A wire network of six cells at flux 3/10 per square

· · · 1 1 ·
· 2 2 3 1 4
2 2 2 · · ·
· 2 · · · ·
5 2 6 · · ·

Equal digits mark the unit squares of one cell, and thin wires follow the cells' outlines. With f = 3/10 flux quanta per square, bound the lowest eigenvalue λ of (−i d/ds − a)², where a is the vector potential along a wire and junctions are Kirchhoff. In a superconductor, λ sets the Little–Parks shift of Tc.

Bounds are rounded outwards (lower ones down, upper ones up). Percentages come from the printed bounds.

From the picture's lower left corner, the junctions are at A(3, 4), B(5, 4), C(3, 3), D(4, 3), E(5, 3), F(1, 1), G(2, 1), H(1, 0), I(2, 0). A ring of length P whose flux is δ from an integer costs at least (2πδ/P)². Share out each wire's kinetic energy among rings:

cells enclosed | wires | P | flux | level | share | share×level ≥
3 | AC AD CD | 4 | 3/10 | 9π²/400 | 1/4 | 0.0555
4 | BE BE′ | 4 | 3/10 | 9π²/400 | 1/4 | 0.0555
5 | FH FH′ | 4 | 3/10 | 9π²/400 | 1/4 | 0.0555
6 | GI GI′ | 4 | 3/10 | 9π²/400 | 1/4 | 0.0555
2, 3 | AD AF CD CG FH GI HI | 16 | 12/5 | π²/400 | 1/2 | 0.0123
2, 5 | AC AF CG FH′ GI HI | 16 | 12/5 | π²/400 | 1/4 | 0.0061
2, 6 | AC AF CG FH GI′ HI | 16 | 12/5 | π²/400 | 1/4 | 0.0061
1, 3, 4 | AB AC BE′ CD DE | 10 | 3/2 | π²/100 | 1/4 | 0.0246

No wire's shares may exceed 1 in all, and each wire collects share×level from every ring through it. The phase θ is for later.

wire | cells beside it | ℓ | θ = 2πf∫x dy | share used | cost per probability
AB | 1 | 4 | −6π/5 | 1/4 | 0.0246
AC | 2, 3 | 1 | −9π/5 | 1 | 0.0555 + 0.0061 + 0.0061 + 0.0246 = 0.0923
AD | 1, 3 | 2 | −12π/5 | 3/4 | 0.0555 + 0.0123 = 0.0678
AF | 2 | 7 | −6π/5 | 1 | 0.0123 + 0.0061 + 0.0061 = 0.0245
BE | 1, 4 | 1 | −3π | 1/4 | 0.0555
BE′ | 4 | 3 | −18π/5 | 1/2 | 0.0555 + 0.0246 = 0.0801
CD | 3 | 1 | 0 | 1 | 0.0555 + 0.0123 + 0.0246 = 0.0924
CG | 2 | 3 | −3π | 1 | 0.0123 + 0.0061 + 0.0061 = 0.0245
DE | 1 | 1 | 0 | 1/4 | 0.0246
FH | 2, 5 | 1 | −3π/5 | 1 | 0.0555 + 0.0123 + 0.0061 = 0.0739
FH′ | 5 | 3 | 0 | 1/2 | 0.0555 + 0.0061 = 0.0616
GI | 2, 6 | 1 | −6π/5 | 1 | 0.0555 + 0.0123 + 0.0061 = 0.0739
GI′ | 6 | 3 | −9π/5 | 1/2 | 0.0555 + 0.0061 = 0.0616
HI | 2 | 1 | 0 | 1 | 0.0123 + 0.0061 + 0.0061 = 0.0245

The cheapest wire bounds the whole, so λ ≥ 0.0245, set by AF, CG and HI. From above, London's trial state has constant modulus. If its phase winds (1, 2, 0, 0, 0, 0) times around the cells, its loop currents 2πj obey Kirchhoff's equations, with lengths as resistances and winding − flux as the source:

8j₁ − 2j₃ − j₄ = 1 − 9/10
14j₂ − j₃ − j₅ − j₆ = 2 − 21/10
−2j₁ − j₂ + 4j₃ = −3/10
−j₁ + 4j₄ = −3/10
−j₂ + 4j₅ = −3/10
−j₂ + 4j₆ = −3/10

Thus j ≈ (−0.0204, −0.0253, −0.0915, −0.0801, −0.0813, −0.0813), and Σj×(right side) ≈ 0.1008. Times 4π², over the total length 32, this gives λ ≤ 0.1244. The windings (1, 3, 0, 0, 0, 0) give the next-lowest value, 0.1553.

Solving on each wire gives an exact count. The levels below k² number Σ⌊kℓ/π⌋ plus the negative pivots of the Hermitian matrix with diagonal Σ cot kℓ and off-diagonals −Σexp(iθ)/sin kℓ.

Here every kℓ is below π, so only the pivots count.

k | pivots, A to I | count
0.2974 | 4.58, 4.22, 4.64, 4.97, 1.69, 2.35, 3.69, 2.48, 0.028 | 0
0.2975 | 4.58, 4.21, 4.63, 4.96, 1.69, 2.35, 3.69, 2.46, −0.0056 | 1

The count gives 0.088446 ≤ λ ≤ 0.088507. The rings reach 28% of that upper bound, and London's exceeds it by 41%.

The three methods at this and other fields:

flux f | rings' bound, best shares | λ | London's bound | windings
1/12 | 0.0157 | 0.0319 to 0.0320 | 0.0367 | (0, 1, 0, 0, 0, 0)
1/6 | 0.0304 | 0.0547 to 0.0548 | 0.0665 | (1, 1, 0, 0, 0, 0)
1/4 | 0.0202 | 0.0649 to 0.0650 | 0.0783 | (1, 2, 0, 0, 0, 0)
3/10 | 0.0246 | 0.088446 to 0.088507 | 0.125 | (1, 2, 0, 0, 0, 0)
1/3 | 0.0215 | 0.102 to 0.103 | 0.164 | (1, 3, 0, 0, 0, 0)
5/12 | 0.0171 | 0.112 to 0.113 | 0.253 | (2, 3, 0, 0, 0, 0)
1/2 | 0.0481 | 0.117 to 0.118 | 0.313 | (2, 4, 0, 0, 0, 0)